Spectral gap of a quantum graph with nine vertices and 13 wires

The wires are AB, AD, CH, GI of length 1; AC, AF, DF, DG of length 2; AE, BC, BE, EF, FG of length 3. The Hamiltonian is −d²/dx², with ψ continuous and outgoing slopes that add up to zero at each vertex, so λ₁ = 0. Bound the gap λ₂. Which wire's length matters most?

Bounds are rounded outwards (lower ones down, upper ones up). Percentages and ratios come from the printed bounds.

Cutting CH or GI disconnects the graph, so rearrangement compares it only with an interval of the same length 27 (Nicaise): λ₂ ≥ π²/729 ≥ 0.0135.

From above, take ψ linear on each wire, with A = −2, B = −5, C = −9, D = 4, E = −3, F = 4, G = 11, H = −10, I = 12.

wire | ℓ | ∫ψ′² | ∫ψ | ∫ψ²
AB | 1 | 9 | −7/2 | 13
AC | 2 | 49/2 | −11 | 206/3
AD | 1 | 36 | 1 | 4
AE | 3 | 1/3 | −15/2 | 19
AF | 2 | 18 | 2 | 8
BC | 3 | 16/3 | −21 | 151
BE | 3 | 4/3 | −12 | 49
CH | 1 | 1 | −19/2 | 271/3
DF | 2 | 0 | 8 | 32
DG | 2 | 49/2 | 15 | 362/3
EF | 3 | 49/3 | 3/2 | 13
FG | 3 | 49/3 | 45/2 | 181
GI | 1 | 1 | 23/2 | 397/3
all | 27 | 461/3 | −3 | 882

With its mean removed, λ₂ ≤ (461/3)/(882 − (−3)²/27) = 461/2645 ≤ 0.1743.

On all such functions, ∫ψ′² − 0.15∫ψ² has the diagonal (2.883, 1.317, 1.533, 1.75, 0.55, 1.167, 1.533, 0.95, 0.95) and the off-diagonals −1.025 for ℓ = 1, −0.55 for ℓ = 2 and −0.4083 for ℓ = 3. Of its pivots 2.88, 0.952, 1.05, 1.07, −0.269, 5.08, 1.51, 0.322, 0.123, one is negative, so these functions' gap exceeds 0.15. The rest of a general ψ vanishes at the vertices, adds its energy without a cross term, and costs at least π²/9. By Cauchy–Schwarz, 1/λ₂ ≤ 1/0.15 + 9/π², so λ₂ ≥ 0.1319. Dividing the wires into equal elements, the same two arguments give:

length | nodes | lower | upper | width/upper | time
1 | 23 | 0.1601 | 0.1629 | 1.7% | 2 ms
1/2 | 50 | 0.16054 | 0.16120 | 0.41% | 2 ms
1/4 | 104 | 0.16062 | 0.16080 | 0.11% | 6 ms
1/8 | 212 | 0.160649 | 0.160691 | 0.026% | 30 ms

On a wire of length ℓ, a solution of energy k² is fixed by its end values, which allows an exact count. The number of levels below k² is Σ⌊kℓ/π⌋ plus the number of negative Gaussian pivots of the vertex matrix with diagonal Σ cot kℓ and off-diagonals −1/sin kℓ.

Here every kℓ is below π, so only the pivots count.

k | pivots, A to I | count
0.40082 | 7.04, 2.20, 2.31, 2.37, −1.82, 7.03, 3.37, 0.629, 1.0×10⁻⁵ | 1
0.40083 | 7.04, 2.20, 2.31, 2.37, −1.82, 7.03, 3.37, 0.628, −0.00014 | 2

The count alone gives 0.1606566 ≤ λ₂ ≤ 0.1606647, and its lower bound is 12 times the first one.

Shortening a wire cannot lower λ₂. Here each in turn loses a length of 1/2.

wire | trial ψ at its vertices | new λ₂ ≥ | new λ₂ ≤ | change of midpoint
AC | −2, −9 | 0.16924 | 0.16925 | +5.3%
DG | 4, 11 | 0.17240 | 0.17241 | +7.3%
EF | −3, 4 | 0.16383 | 0.16384 | +2.0%
FG | 4, 11 | 0.17011 | 0.17012 | +5.9%
AD | −2, 4 | 0.18020 | 0.18021 | +12%
AF | −2, 4 | 0.16646 | 0.16647 | +3.6%
BC | −5, −9 | 0.16688 | 0.16689 | +3.9%
AB | −2, −5 | 0.16868 | 0.16869 | +5.0%
BE | −5, −3 | 0.16288 | 0.16289 | +1.4%
AE | −2, −3 | 0.16117 | 0.16118 | +0.32%
CH | −9, −10 | 0.16699 | 0.16700 | +3.9%
GI | 11, 12 | 0.17106 | 0.17107 | +6.5%
DF | 4, 4 | 0.16224 | 0.16225 | +0.99%

Among these, the largest rise is 12%, for AD.